Second-order bounds on the quadrupole moment Θ_xx of dichlorocarbene

Dichlorocarbene, CCl₂, lies in the yz plane, with z pointing from C along the bisector of its two equal bonds. It has C–Cl = 1.74 Å and ∠ClCCl = 109°. Ĥ is the Coulomb Hamiltonian of 16 electrons (24 more are frozen) in 11 orbitals: 5b₂² 7a₁² 6b₂² 8a₁² 2b₁² 2a₂² 7b₂² 9a₁² of Hartree–Fock (RHF) in cc-pVDZ, and the 3 virtual combinations closest to the STO-3G space. Its rounded integrals define a finite-basis problem, not the continuum one. Energies are in Eh, with totals counted from E(RHF) = −956.763 Eh. The Fock levels are 5b₂ −1.128 (90% on Cl), 7a₁ −0.809 (61% on Cl), 6b₂ −0.613 (73% on Cl), 8a₁ −0.580 (74% on Cl), 2b₁ −0.552 (85% on Cl), 2a₂ −0.485 (100% on Cl), 7b₂ −0.470 (100% on Cl), 9a₁ −0.406 (54% on C), 3b₁ 0.102 (85% on C), 10a₁ 0.284 (54% on C) and 8b₂ 0.343 (62% on C). Percentages are uncertified weights of orbitals on sets of like atoms and, below, of vectors in excitations i → a of the RHF determinant (only the largest are listed).

ψ is the lowest of 2351 ¹A₁ states (in C₂v), and A is the quadrupole moment Θ_xx, ½Σq(3x² − r²) over all charges q, about the centre of nuclear charge (in ea₀²). Operators are projected on these states. Enclose ⟨A⟩ in ψ with a width quadratic in the error of the trial states φ: Ritz vectors in the Hartree–Fock determinant's Krylov spaces. A sharp floor under the second level may be used. Bounds are rounded outwards. Widths are taken from the printed bounds; other table entries, intermediate steps and diagnostics use unrounded values.

As exceptions, shares of the width and ratios quoted in the text come from the printed numbers. The bound s on the sine of φ's angle to ψ is rounded up.

The one-electron matrix of A has the rounded eigenvalues 0.06, 0.83, 1.52, 1.96, 2.02, 2.04, 2.95, 4.38, 4.54, 5.53, 6.67, and the nuclei and frozen electrons add −51.90. Filling the unrounded ones from either end with 8 pairs gives A₋ = −20.4 ≤ A ≤ A₊ = 8.4. The second ¹A₁ level (53% 2b₁ → 3b₁), rounded down, is β = 0.236. A verified Cholesky factorization of Ĥ − β plus a rank-one term proves that only ψ lies below it (this step needs the whole matrix, and is not timed below). Let E and a be the means in φ, r = (Ĥ − E)φ, σ = ‖r‖ and f = (A − a)φ. By Temple and Eckart, the sine of φ's angle to ψ is at most s = σ/√(σ² + (β − E)²).

For x ⊥ φ, subtracting [Ĥ, |x⟩⟨φ| − |φ⟩⟨x|] from A leaves ⟨A⟩ unchanged since ψ is an eigenstate (the hypervirial theorem). In φ, the mean becomes a′ = a − 2⟨r, x⟩ and the spread ρ = ‖f − Kx‖, where K is Ĥ − E projected off φ. Splitting ψ along and across φ then puts ⟨A⟩ between a′ ∓ 2sρ + s²(A∓ − a′ ∓ 2σ‖x‖), and solving Kx ≈ f removes the term linear in s.

Krylov 8 has E = −0.0706 and σ = 0.02183, so s = 0.02183/√(0.02183² + 0.3066²) ≈ 0.0711. It has a = 0.878, ‖f‖ = 3.471 and ⟨r, f⟩ = −0.0146. On f, K has mean 0.85286 and root mean square 0.87519, so the best multiple is x = (0.85286/0.87519²) f = 1.11 f, with ρ = 3.471×√(1 − (0.85286/0.87519)²) ≈ 0.779. With x minimizing ρ among m vectors f, Kf, …:
m | ms | ρ | ‖x‖ | a′ | 2sρ | lower | upper
0 | – | 3.47 | 0 | 0.878 | 0.493 | 0.2 | 1.5
1 | 26 | 0.779 | 3.86 | 0.911 | 0.111 | 0.69 | 1.06
2 | 61 | 0.568 | 4.02 | 0.909 | 0.0807 | 0.72 | 1.03
4 | 100 | 0.268 | 4.24 | 0.909 | 0.0380 | 0.76 | 0.99
8 | 160 | 0.0600 | 4.43 | 0.903 | 0.00853 | 0.78 | 0.96
16 | 270 | 0.00223 | 4.45 | 0.902 | 0.000316 | 0.79 | 0.95
32 | 440 | 4.46×10⁻⁶ | 4.45 | 0.902 | 6.33×10⁻⁷ | 0.79 | 0.95

At m = 8 the bounds are 0.903 − 0.00853 − 0.00504×(21.30 + 0.19) and 0.903 + 0.00853 + 0.00504×(7.50 + 0.19). The two terms in ρ are then 9.5% of the width, against 76% at m = 0. The last x is 48% 7a₁ → 10a₁, 16% 2b₁ → 3b₁ and 13% 6b₂ → 8b₂, and its largest contributions to a′ − a are 0.018 (7a₁ → 10a₁), −0.0091 (2b₁ → 3b₁) and −0.0054 (9a₁² → 3b₁²).

Diagonalization gives 0.90111, from which these errors are counted. Each row uses the first m within 15% of its best width (before clipping to A's range), and the last column divides its width by 0.426, the distance from RHF's 1.327 to the uncertified true 0.901 (A₋ or A₊ marks a bound no better than that):
φ | dimension | σ | s | error of a | of the last a′ | width at m = 0 | m used | lower | upper | relative width
RHF | 1 | 0.296 | 0.783 | 0.43 | −0.012 | 26 | 2 | −15 | A₊ | 55
Krylov 2 | 2 | 0.139 | 0.429 | 0.36 | 0.030 | 12 | 4 | −3.5 | 2.9 | 15
Krylov 4 | 4 | 0.0608 | 0.197 | 0.16 | 0.012 | 3.9 | 8 | 0.0 | 1.3 | 3.1
Krylov 6 | 6 | 0.0354 | 0.116 | 0.021 | 0.0035 | 2.1 | 8 | 0.60 | 1.03 | 1.0
Krylov 8 | 8 | 0.0218 | 0.0711 | −0.023 | 0.00064 | 1.3 | 8 | 0.78 | 0.96 | 0.42
Krylov 12 | 12 | 0.00320 | 0.0105 | −0.0025 | 1.7×10⁻⁵ | 0.16 | 16 | 0.8987 | 0.9020 | 0.0077
Krylov 16 | 16 | 0.000710 | 0.00232 | 0.00065 | 1.2×10⁻⁶ | 0.033 | 16 | 0.90099 | 0.90116 | 0.00040

From Krylov 2 to Krylov 16, s falls 180-fold, the plain width 360-fold and the corrected one 38000-fold. The RHF value, 1.326831, is first excluded by Krylov 4, and Krylov 16 proves that correlation in this space lowers ⟨A⟩ by 0.42567 to 0.42585 ea₀². ⟨A⟩ is positive, as Krylov 6 is the first to prove. Of the uncertified shift, −0.426, changes of occupation (chiefly 6b₂ −0.026, 9a₁ −0.045, 3b₁ +0.070, 10a₁ +0.035 and 8b₂ +0.037) supply −0.225. The other −0.201 is off-diagonal, A_pq times the density matrix, with its largest terms from 2b₁–3b₁ (2×0.969×(−0.0941) ≈ −0.18), 7a₁–10a₁ (2×2.05×(−0.0255) ≈ −0.10) and 9a₁–10a₁ (2×0.375×0.0551 ≈ 0.041).

Changing ∠ClCCl from 109°, with new orbitals, Krylov 16 gives:
∠ClCCl | RHF | range | s | m | ρ | a′ | lower | upper
90° | 1.59 | [−14.1, 9.7] | 0.0023 | 16 | 0.0010 | 1.29174 | 1.29165 | 1.29179
120° | 1.21 | [−24, 8.7] | 0.0039 | 16 | 0.0028 | 0.72088 | 0.72049 | 0.72103
140° | 1 | [−29.3, 10.3] | 0.014 | 16 | 0.0069 | 0.4177 | 0.4121 | 0.4198
160° | 0.62 | [−32.6, 11.6] | 0.071 | 16 | 0.016 | 0.05 | −0.12 | 0.12

So ⟨A⟩ falls at each step from 90° to 160°.